Blume–Capel model on the tetragonal lattice of chains, with J₁, J₂, J₃′, h and D

The infinite tetragonal lattice of chains consists of the integer points (x, y, z), with metric R² = 3x² + 3y² + z². Each site has a spin S = 0 or ±1, and H = Σ J SᵢSⱼ + Σ D Sᵢ² − Σ h Sᵢ, counting each pair once, with couplings labelled by symmetry class.

class | R² | example | pairs per site
1 | 1 | (0,0,0) to (0,0,1) | 1
2 | 3 | (0,0,0) to (1,0,0) | 2
3′ | 4 | (0,0,0) to (0,0,2), Δz = ±2 | 1

Bound the ground-state energy per site, E₀, for (J₁, J₂, J₃′, h, D) = (5, −1, 1, 12, 3), (3, 1, 1, 7, 2), (−8, 7, 5, 12, −2) and (12, 5, 7, 17, 10).

With spatial averages M = ⟨S⟩, Q = ⟨S²⟩ and C = ⟨SᵢSⱼ⟩, the energy per site is E = J₁C₁ + 2J₂C₂ + J₃′C₃′ − hM + DQ. An inequality that holds in every state of a small cluster can be averaged over all the cluster's symmetry images. That makes it a linear constraint on these moments in any configuration, periodic or not. Below, a, b, c, … are the values on a cluster's sites, in order, and brackets give the classes of their pairs. Each step adds a constraint that the last optimum violates, and minimizes E again. The steps were picked from a wider search, with the final certificate known.

For (5, −1, 1, 12, 3), E = −12M + 3Q + 5C₁ − 2C₂ + C₃′. Term by term, E ≥ −20 at the moments (M, Q, C₁, C₂, C₃′) = (1, 0, −1, 1, −1).
On the site a (0,0,0), the integer N = a has ⟨N⟩ = M and ⟨N²⟩ = Q, so N(N−1) ≥ 0 gives L₁ = −M + Q ≥ 0. It was −1 at the last optimum; now linear programming gives E ≥ −17 at (1, 1, −1, 1, −1).
On (0,0,0), (0,0,1) [in class 1], (a+b−1)(a+b−2) ≥ 0 gives L₂ = 1 − 3M + Q + C₁ ≥ 0. It was −2; now E ≥ −9 at (1/3, 1, −1, 1, −1).
On the sites of L₂, (a+b)(a+b−1) ≥ 0 gives L₃ = −M + Q + C₁ ≥ 0. It was −1/3; now E ≥ −17/2 at (1/2, 1, −1/2, 1, −1).
On (0,0,0), (0,0,2) [in class 3′], (a+b−1)(a+b−2) ≥ 0 gives L₄ = 1 − 3M + Q + C₃′ ≥ 0. It was −1/2; now E ≥ −8 at (1/2, 1, −1/2, 1, −1/2).
On the sites of L₂, −a − b + ab ≥ −1 in all 3² states, so L₅ = 1 − 2M + C₁ ≥ 0. It was −1/2; now E ≥ −13/2 at (1/2, 1/2, 0, 1, 0).
On (0,0,0), (1,0,0) [in class 2], (a−b)(a−b−1) ≥ 0 gives L₆ = Q − C₂ ≥ 0. It was −1/2; now E ≥ −23/4 at (1/4, 3/4, −1/2, 3/4, −1).
On the sites of L₄, −a − b + ab ≥ −1 in all 3² states, so L₇ = 1 − 2M + C₃′ ≥ 0. It was −1/2; now E ≥ −11/2 at (1/2, 1/2, 0, 1/2, 0).
On the straight row a (0,0,0), b (0,0,1), c (0,0,2) [ab, bc in class 1; ac in 3′], (a+b+c−1)(a+b+c−2) ≥ 0 gives L₈ = 2 − 9M + 3Q + 4C₁ + 2C₃′ ≥ 0. It was −1; now E ≥ −16/3 at (2/3, 2/3, 1/3, 2/3, 1/3).
The certificate is E + 16/3 = (1/2)L₁ + (13/3)L₅ + 2L₆ + (2/3)L₇ + (1/6)L₈, in which no term is negative. From above, a search of periodic cells suggests S = 0 where z ≡ 0 mod 3; otherwise S = +1 (3-site cell). Per cell SᵢSⱼ sums to 1 over 3, 4 over 6 and 1 over 3 pairs, which matches the optimum, so E₀ = −16/3.
Relative to the ordering energy (a uniformly random configuration’s energy minus this one’s), 2 + 16/3 = 22/3, the gap went 200%, 159%, 50%, 43%, 36%, 16%, 5.7%, 2.3%, 0, and dropping one constraint reopens it to 19% (L₅), 9.1% (L₆), 0.91% (L₇) or 2.3% (L₈). Dropping just L₁ costs nothing. For general couplings the multipliers are (2J₂ + h + D − 2J₁ − 2J₃′)/2 on L₁, (2h − J₁ − 4J₂ − 4J₃′ − 2D)/3 on L₅, −2J₂ on L₆, (J₃′ + h − 2J₁ − 2J₂ − D)/3 on L₇ and (2J₁ + 2J₂ + 2J₃′ − h + D)/6 on L₈. Varying h alone, the proof holds for 11 ≤ h ≤ 13. Below 11 the structure is beaten by S = −1 where z ≡ 0 mod 3; otherwise S = +1 (3-site cell), with moments (1/3, 1, −1/3, 1, −1/3). Above 13 it is beaten by S = +1 everywhere, with moments (1, 1, 1, 1, 1).

For (3, 1, 1, 7, 2), E = −7M + 2Q + 3C₁ + 2C₂ + C₃′. With L₁ to L₈, E ≥ −4 at (2/3, 2/3, 1/3, −1, 1/3).
On the sites of L₆, (a+b)(a+b−1) ≥ 0 gives L₉ = −M + Q + C₂ ≥ 0. It was −1; now E ≥ −7/2 at (0, 1, −1, −1, −1/2).
On the sites of L₈, (a+b+c)(a+b+c−1) ≥ 0 gives L₁₀ = −3M + 3Q + 4C₁ + 2C₃′ ≥ 0. It was −2; now E ≥ −3 at (1/3, 1, −1/3, −2/3, −1/3).
On the sites of L₆, −a − b + ab ≥ −1 in all 3² states, so L₁₁ = 1 − 2M + C₂ ≥ 0. It was −1/3; now E ≥ −5/2 at (1/3, 2/3, −1/3, −1/3, 1/6).
On the sites of L₈, −a − 2b − c + 2b² + 2ab + ac + 2bc ≥ −1 in all 3³ states, so L₁₂ = 1 − 4M + 2Q + 4C₁ + C₃′ ≥ 0. It was −1/6; now E ≥ −29/12 at (1/3, 2/3, −1/4, −1/3, 0).
On the sites of L₈, −3a − 5b − 3c + a² + 3b² + c² + 4ab + 2ac + 4bc ≥ −2 in all 3³ states, so L₁₃ = 2 − 11M + 5Q + 8C₁ + 2C₃′ ≥ 0. It was −1/3; now E ≥ −19/8 at (1/4, 3/4, −3/8, −1/2, 0).
The certificate is E + 19/8 = (1/8)L₉ + (1/4)L₁₀ + (15/8)L₁₁ + (1/4)L₁₂ + (1/8)L₁₃. Take S = −1 where 4x + 4y + z ≡ 0, 3 mod 8; S = 0 for 5, 6; otherwise S = +1 (8-site cell). Per cell SᵢSⱼ sums to −3 over 8, −8 over 16 and 0 over 8 pairs, which matches the optimum, so E₀ = −19/8.
Relative to the ordering energy, 4/3 + 19/8 = 89/24, the gap went 44%, 30%, 17%, 3.4%, 1.1%, 0, and dropping one constraint reopens it to 0.67% (L₉), 3.4% (L₁₀), 17% (L₁₁), 3.4% (L₁₂) or 1.1% (L₁₃). The simpler choice of S = −1 where x + y − z ≡ 0 mod 3; otherwise S = +1 (3-site cell) has moments (1/3, 1, −1/3, −1/3, −1/3), so the certificate's nonzero term is L₉ = 1/3, and it lies (1/8)·(1/3) = 1/24 above the lower bound.

For (−8, 7, 5, 12, −2), E = −12M − 2Q − 8C₁ + 14C₂ + 5C₃′. With L₁ to L₁₃, E ≥ −29 at (0, 1, 1, −1, −1).
On the sites of L₈, (a−b+c)(a−b+c−1) ≥ 0 gives L₁₄ = −M + 3Q − 4C₁ + 2C₃′ ≥ 0. It was −3; now E ≥ −23 at (0, 1, 1/4, −1, −1).
On the sites of L₈, (2a−b+2c)(2a−b+2c−1) ≥ 0 gives L₁₅ = −3M + 9Q − 8C₁ + 8C₃′ ≥ 0. It was −1; now E ≥ −91/4 at (0, 1, 3/8, −1, −3/4).
On the sites of L₈, −ab + ac − bc ≥ −1 in all 3³ states, so L₁₆ = 1 − 2C₁ + C₃′ ≥ 0. It was −1/2; now E ≥ −21 at (0, 1, 0, −1, −1).
The certificate is E + 21 = L₇ + 5L₁₁ + 4L₁₆ + 2(1 − Q) + 9(1 + C₂). Take S = −1 where 2x + 2y + z ≡ 0, 1 mod 4; otherwise S = +1 (4-site cell). Per cell SᵢSⱼ sums to 0 over 4, −8 over 8 and −4 over 4 pairs, which matches the optimum, so E₀ = −21.
Relative to the ordering energy, −4/3 + 21 = 59/3, the gap went 41%, 10%, 8.9%, 0, and dropping one constraint reopens it to 8.9% (L₁₆). Dropping just L₇ or L₁₁ costs nothing. As C₁ = (1/2)L₇ − (1/2)L₁₁ − (1/2)L₁₆ + (1/2)(1 + C₂), any configuration within ε of E₀ has −(1/8)ε ≤ C₁ ≤ (1/2)ε.

For (12, 5, 7, 17, 10), E = −17M + 10Q + 12C₁ + 10C₂ + 7C₃′. With L₁ to L₁₆, E ≥ −10 at (0, 1, −1/4, −1, −1).
On the sites of L₈, (2a+b+2c)(2a+b+2c−1) ≥ 0 gives L₁₇ = −5M + 9Q + 8C₁ + 8C₃′ ≥ 0. It was −1; now E ≥ −39/4 at (0, 1, −3/8, −1, −3/4).
On the sites of L₈, ab + ac + bc ≥ −1 in all 3³ states, so L₁₈ = 1 + 2C₁ + C₃′ ≥ 0. It was −1/2; now E ≥ −47/6 at (1/6, 5/6, −1/6, −2/3, −2/3).
On the straight row a (0,0,−3), b (0,0,−2), c (0,0,−1), d (0,0,0), e (0,0,1), f (0,0,2), g (0,0,3), k (0,0,4), l (0,0,5), add these lines, whose means follow the arrows:
  −(b + d + f + k) − 2(a + l) − 3e − 4(c + g) → −19M
  4(c² + g²) + 3e² + b² + d² + f² + k² → 15Q
  6(cd + de + ef + fg) + 4(bc + gk) + 2(ab + kl) → 36C₁
  6(ce + eg) + 4(ac + gl) + 2(bd + df + fk) → 26C₃′
Over 3⁹ states the least sum is −12, so L₁₉ = 12 − 19M + 15Q + 36C₁ + 26C₃′ ≥ 0. It was −2; now E ≥ −91/12 at (1/6, 5/6, −7/24, −2/3, −5/12).
The certificate is E + 91/12 = (27/4)L₉ + (11/24)L₁₀ + (13/4)L₁₁ + (17/6)L₁₈ + (1/8)L₁₉. Take S = 0 where 3x + 3y + 2z ≡ 0 mod 6; S = −1 for 4, 5; otherwise S = +1 (6-site cell). Per cell SᵢSⱼ sums to −2 over 6, −8 over 12 and −2 over 6 pairs, and the moments are (1/6, 5/6, −1/3, −2/3, −1/3), so −91/12 ≤ E₀ ≤ −15/2. The gap, (1/8)·(2/3) = 1/12, comes from L₁₉ = 2/3. The search did not close it.
Relative to the ordering energy, 20/3 + 15/2 = 85/6, the gap went 18%, 16%, 2.4%, 0.59%, and dropping one constraint widens it to 18% (L₉), 1.4% (L₁₀), 8.2% (L₁₁), 11% (L₁₈) or 2.4% (L₁₉). The simpler choice of S = −1 where 2x + 2y + z ≡ 0, 1 mod 4; otherwise S = +1 (4-site cell) has moments (0, 1, 0, −1, −1), so the certificate's nonzero terms are L₁₀ = 1 and L₁₉ = 1, and it lies (11/24)·1 + (1/8)·1 = 7/12 above the lower bound.

The searches whose results were kept took 0.7 s.